Ground state of a quantum graph with three independent loops and five Dirichlet ends

The wires are AC, AD, BD, DE, EF, EG, HI, IK, CO, DO, GO, JO, LO of length 1; AB, BC, GH, HL, IJ, JL of length 2. On each, the Hamiltonian is −d²/dx². At an end marked O, ψ = 0. At the vertices A to L, ψ is continuous and its outgoing slopes add up to zero. Bound the lowest level λ₁.

Bounds are rounded outwards (lower ones down, upper ones up), and the tabulated energies are rounded up. Gaps come from the printed bounds.

The total length is 25, and cutting EF or IK would isolate a part from O, so rearrangement onto an interval with one free end gives λ₁ ≥ π²/2500 ≥ 0.00394.

The torsion function w solves −w″ = 1. Its vertex values, named after the vertices, obey Σ(own − neighbour's)/ℓ = Σℓ/2, summed over a vertex's wires, of lengths ℓ:

5A − B − 2C − 2D = 4
−A + 4B − C − 2D = 5
−2A − B + 5C = 4
−A − B + 4D − E = 2
−2D + 6E − 2F − 2G = 3
−2E + 2F = 1
−2E + 5G − H = 4
−G + 4H − 2I − L = 5
−2H + 5I − J − 2K = 4
−I + 4J − L = 5
−2I + 2K = 1
−H − J + 4L = 5

So (A, B, C, D, E, F, G, H, I, J, K, L) = (1053, 1141, 795, 903, 1054, 1145, 841, 1369, 1479, 789, 1570, 767)/182.

wire | ℓ | w, with x from the first end | maximum | ∫w | ∫w²
AB | 2 | 81/14 + 113x/91 − x²/2 | 6.557 at x = 113/91 | 12.72 | 81.00
AC | 1 | 81/14 − 167x/182 − x²/2 | 81/14 at A | 5.16 | 26.80
AD | 1 | 81/14 − 59x/182 − x²/2 | 81/14 at A | 5.46 | 29.84
BC | 2 | 163/26 + 9x/182 − x²/2 | 6.270 at x = 9/182 | 11.30 | 64.54
BD | 1 | 163/26 − 21x/26 − x²/2 | 163/26 at B | 5.70 | 32.62
DE | 1 | 129/26 + 121x/91 − x²/2 | 5.791 at E | 5.46 | 29.87
EF | 1 | 527/91 + x − x²/2 | 6.291 at F | 6.12 | 37.53
EG | 1 | 527/91 − 61x/91 − x²/2 | 5.791 at E | 5.29 | 28.09
GH | 2 | 841/182 + 223x/91 − x²/2 | 7.522 at H | 269/21 | 83.49
HI | 1 | 1369/182 + 201x/182 − x²/2 | 8.126 at I | 7.91 | 62.56
HL | 2 | 1369/182 − 17x/26 − x²/2 | 7.522 at H | 12.40 | 78.78
IJ | 2 | 1479/182 − 163x/182 − x²/2 | 8.126 at I | 512/39 | 88.61
IK | 1 | 1479/182 + x − x²/2 | 8.626 at K | 8.46 | 71.59
JL | 2 | 789/182 + 171x/182 − x²/2 | 4.777 at x = 171/182 | 9.22 | 42.52
CO | 1 | 795/182 − 352x/91 − x²/2 | 4.368 at C | 2.27 | 6.73
DO | 1 | 129/26 − 58x/13 − x²/2 | 129/26 at D | 100/39 | 8.63
GO | 1 | 841/182 − 375x/91 − x²/2 | 4.621 at G | 2.39 | 7.51
JO | 1 | 789/182 − 349x/91 − x²/2 | 4.335 at J | 2.25 | 6.63
LO | 1 | 59/14 − 26x/7 − x²/2 | 59/14 at L | 46/21 | 6.28

For a positive function, the least value of −w″/w is a lower bound (Barta), so λ₁ ≥ 1/max w ≥ 0.1159. As a trial state, w gives λ₁ ≤ ∫w/∫w² ≈ 132.8/793.6, at most 0.1674.

Grounding one more vertex (ψ = 0 there) gives a lowest level of at most λ₂. The new torsion function peaks at 8.351 for A, 8.341 for B, 8.462 for C, 8.138 for D, 7.738 for E, 8.178 for F, 7.017 for G, 6.157 for H, 6.299 for I, 6.459 for J, 6.401 for K and 6.653 for L. With H grounded it has A = 5545/1026, B = 6011/1026, C = 4241/1026, D = 2282/513, E = 2324/513, F = 5161/1026, G = 1340/513, I = 100/41, J = 95/41, K = 241/82, L = 75/41 and peaks on AB, so Barta gives λ₂ ≥ 0.162.

With more digits, the energy of w is 132.806/793.623 ≈ 0.16734, and its variance is 25/793.623 − 0.16734² ≈ 0.003498. Temple's inequality needs λ₂ above that energy, so 0.162 is of no use with w. Each further step solves −v″ = w and replaces w by v. The table gives its energy and variance, and Temple's bound both with λ₂ ≥ 0.162 and with λ₂ ≥ 0.214, which an exact count of levels proves.

step | upper | variance | lower, with 0.162 | with 0.214 | smaller gap/upper | time so far
1 | 0.1674 | 0.003498 | no bound | 0.0923 | 45% | <1 ms
2 | 0.16442 | 0.00013 | no bound | 0.1617 | 1.7% | 2 ms
3 | 0.1636 | 5.7×10⁻⁵ | no bound | 0.1624 | 0.73% | 5 ms
4 | 0.16312 | 3.3×10⁻⁵ | no bound | 0.16247 | 0.40% | 7 ms

With the bound on λ₂ at 1.31 times the last energy, this converges slowly. On a wire of length ℓ, a solution of energy k² is fixed by its end values, which allows an exact count. The number of levels below k² is Σ⌊kℓ/π⌋ plus the number of negative Gaussian pivots of the vertex matrix with diagonal Σ cot kℓ and off-diagonals −1/sin kℓ.

Here every kℓ is below π, so only the pivots count.

k | pivots, A to L | count
0.403 | 5.65, 3.92, 3.47, 3.44, 5.15, 1.08, 2.91, 3.61, 3.85, 3.77, 0.432, 0.0072 | 0
0.4031 | 5.65, 3.92, 3.47, 3.44, 5.14, 1.08, 2.91, 3.60, 3.85, 3.76, 0.431, −0.00069 | 1

The count alone gives 0.162409 ≤ λ₁ ≤ 0.162490. The iteration's best lower bound is sharper, so in all 0.16247 ≤ λ₁ ≤ 0.162490.